Weighted clusters for the spin-1/2 Heisenberg model on a bond-depleted dice lattice, J = (0.8, 1, 1)

Spins 1/2 sit on an infinite dice lattice with 1/6 of its bonds removed. Its 2D cell has six sites (A, B, C1, C2, D1, D2), and D1(1,0) is D1 shifted by (1,0) cells. Each cell's ten bonds form three symmetry classes:
class 1, J₁ = 0.8: A–D1, A–D1(1,0), A–D2, A–D2(1,0) (making one-dimensional strands)
class 2, J₂ = 1: B–C1, B–C1(1,0), B–C2, B–C2(1,0) (making one-dimensional strands)
class 3, J₃ = 1: A–C1, A–C2(0,−1) (making three-site paths)
H = Σ J Sᵢ·Sⱼ counts each bond once, with ħ = 1. Bound the ground-state energy per site, e.

Bounds are rounded outwards (lower ones down, upper ones up). Unless stated otherwise, gaps and percentages come from the printed numbers.

Let c₁, c₂, c₃ be the means of ⟨S·S⟩ over each class. Then e = (8/15)c₁ + (2/3)c₂ + (1/3)c₃. Adding angular momenta shows 2c₁ + 2c₃ ≥ −3/2 on a four-arm star (A, C1, D1, D2, C2(0,−1)), 4c₂ ≥ −3/2 on a four-arm star (B, C1, C2, C1(1,0), C2(1,0)) and 4c₁ + 2c₃ ≥ −2 on a six-arm star (A, C1, D1, D2, C2(0,−1), D1(1,0), D2(1,0)). Multiplying by 1/15, 1/6 and 0.1 and summing gives e ≥ −0.5500.

Any state bounds e from above. These repeat a unit along the given cell vectors, perhaps with commuting or disjoint gates on top, so that interval arithmetic can evaluate them on the infinite lattice.
optimized unit | repeated by | e ≤
six unentangled spins | (1,0) (0,1) | −0.3833
six spins with 10 commuting gates exp(−iθSᶻSᶻ), one a bond, in local axes | (1,0) (0,1) | −0.4950
one 16-site and one 8-site cluster | (2,1) (2,−1) | −0.4738
one 12-site cluster joined by two 4-site gates | (1,1) (1,−1) | −0.5066

For Anderson's cluster bound, spread one cell's total couplings, 3.2 for c₁, 4 for c₂ and 2 for c₃, over the matching terms in a cluster, to make an operator W. Averaged over its symmetry copies, ⟨W⟩ = 6e in the ground state, so e ≥ λ/6 for its lowest eigenvalue λ. The weights can be tuned, and other terms added with weights that cancel over equivalent places, since neither changes that average. These are five of 37 clusters tried with tuned weights, each the best trade-off of bound and simplicity in its size range, except IV, picked as a weaker contrast:
I, a class-3 bond with four of its seven neighbours and two further sites: A, C1, D2, D2(1,0), B, B(−1,0), A(1,0), A(−1,0)
II, C1 with its three neighbours and six further sites: C1, A, B, B(−1,0), C2, C2(0,−1), D2, D2(1,0), D1, D1(1,0)
III, C1 with its three neighbours and nine further sites: C1, A, B, B(−1,0), C2, C2(0,−1), A(0,1), D2, D2(1,0), D1, D1(1,0), C1(1,0), C1(−1,0)
IV, A with its six neighbours and six further sites: A, C1, C2(0,−1), D1, D2, D1(1,0), D2(1,0), A(1,0), A(−1,0), B, B(−1,0), B(0,−1), B(−1,−1)
V, B with its four neighbours and ten further sites: B, C1, C2, C1(1,0), C2(1,0), B(1,0), B(−1,0), A, A(1,0), A(0,1), A(1,1), D2(1,0), D1(1,1), D1(1,0), D2(1,1)

The table has certified lower bounds on e, with the number of free weights in brackets. The gap is from a row's best bound to the best trial state's energy, relative to that energy's magnitude, 0.5066.
cluster | sites | bonds by class | equal weights | tuned weights | added pair terms | added four-site terms | gap | seconds
I | 8 | 4+2+1 | −0.6552 | −0.6327 (1) | −0.6325 (2) | −0.6324 (3) | 25% | 0.2
II | 10 | 4+4+2 | −0.5930 | −0.5778 (3) | −0.5708 (6) | −0.5708 (30) | 13% | 0.4
III | 13 | 4+6+3 | −0.5704 | −0.5441 (5) | −0.5371 (12) | not run | 6.0% | 2
IV | 13 | 8+4+2 | −0.6142 | −0.5842 (1) | −0.5823 (2) | not run | 15% | 0.8
V | 15 | 8+8+4 | −0.5994 | −0.5815 (2) | −0.5777 (3) | not run | 14% | 13
On III, tuned weights close 41% of the gap from −0.5704 and added pair terms 11%. The 13 sites of III beat the 15 of V by 0.0406.

Number the sites of III from 1 to 13. Each row's terms share its weight evenly.
for | terms | equal weight | mean in a ground state of that W | tuned weight
c₁ | 2–8, 2–9 | 1.6 | −0.349 | 1.6
c₁ | 2–10, 2–11 | 1.6 | −0.349 | 1.6
c₂ | 1–3, 1–4 | 4/3 | −0.349 | 1.9
c₂ | 3–5, 4–5 | 4/3 | −0.260 | 1.1
c₂ | 3–12, 4–13 | 4/3 | −0.547 | 1
c₃ | 1–2 | 2/3 | −0.229 | 1.3
c₃ | 2–6 | 2/3 | −0.313 | 0.6
c₃ | 5–7 | 2/3 | −0.606 | 0.1
Equal weights let c₂ be −0.547 on 3–12 but −0.260 on the equivalent 3–5. Tuning gives these two terms the weights 0.50 and 0.55, and both means become −0.398 in a mixture of the tuned W's lowest states. For total Sᶻ = 1/2, 3/2, 5/2, 7/2, 9/2, W's lowest levels are −3.2654, −3.2654, −3.2654, −3.2207, −2.2917, and no other sector goes below the least of them. With these rounded weights, interval Cholesky factorization proves W ≥ −3.2654, so e ≥ −0.5443. The table's −0.5441 comes from a separate certificate, with the weights tuned to seven decimals.

That optimum still tells apart operators that the lattice makes equivalent. Added terms equalize the sets (a), (b) and (c) in turn, each the best of up to four tried, using five of the seven further free weights.
set | added terms | mean just before its turn | weight
(a) | S·S on 1–8, 1–9 | 0.188 | −0.49
(a) | S·S on 6–10, 6–11 | 0.249 | 0.31
(a) | S·S on 8–13, 9–12 | 0.215 | 0.18
(b) | S·S on 1–10, 1–11 | 0.193 | −0.5
(b) | S·S on 6–8, 6–9 | 0.228 | 0.31
(b) | S·S on 10–13, 11–12 | 0.204 | 0.19
(c) | S·S on 2–3, 2–4 | 0.169 | −0.16
(c) | S·S on 3–7, 4–7 | 0.209 | 0.16
The eight earlier weights are now 1.6, 1.6, 2.01, 1.09, 0.9, 1.07, 0.8, 0.13. With this rounding, W ≥ −3.2228, so e ≥ −0.5372, a gain of 0.0071. With unrounded weights, the three steps bring 77%, 14% and 9% of the gain. The table's −0.5371 comes from a separate certificate, with all twelve free weights tuned to seven decimals.

The best lower bound is the table's entry for III with added pair terms, whose certificate isn't printed. So −0.5371 ≤ e ≤ −0.5066, which is 0.1233 to 0.1538 below the unentangled state's −0.3833. Quantum Monte Carlo on 960 sites at temperature 1/40 gives an uncertified −0.5091 ± 0.0001, 92% of the way from the lower bound to the upper.
uncertified mean | optimum of cluster III | best trial state | difference × coefficient in e
c₁ | −0.3371 | −0.3269 | 0.0054
c₂ | −0.3925 | −0.3494 | 0.0287
c₃ | −0.2869 | −0.2981 | −0.0037
The last column adds up to 0.0304, which differs from cluster III's gap of 0.0305 owing to rounding.

Retuning cluster III, without added terms, at other values of J₃ gives these bounds, beside its uncertified means:
J₃ | e ≥ | c₁ | c₂ | c₃
0.25 | −0.4836 | −0.37 | −0.41 | −0.17
0.5 | −0.5002 | −0.36 | −0.41 | −0.22
0.75 | −0.5206 | −0.35 | −0.40 | −0.26
1.25 | −0.5704 | −0.32 | −0.39 | −0.33
1.5 | −0.5990 | −0.30 | −0.39 | −0.36
2 | −0.6617 | −0.27 | −0.38 | −0.40
Used as a trial state at another J₃, the original ground state has energy e + ((1/3)c₃)(J₃ − 1), which can't be below that row's bound. Since e ≤ −0.5066, J₃ = 2 gives c₃ ≥ (−0.6617 + 0.5066)/(1/3) ≥ −0.466 and J₃ = 0.25 gives c₃ ≤ (−0.4836 + 0.5066)/(−0.25) ≤ −0.092.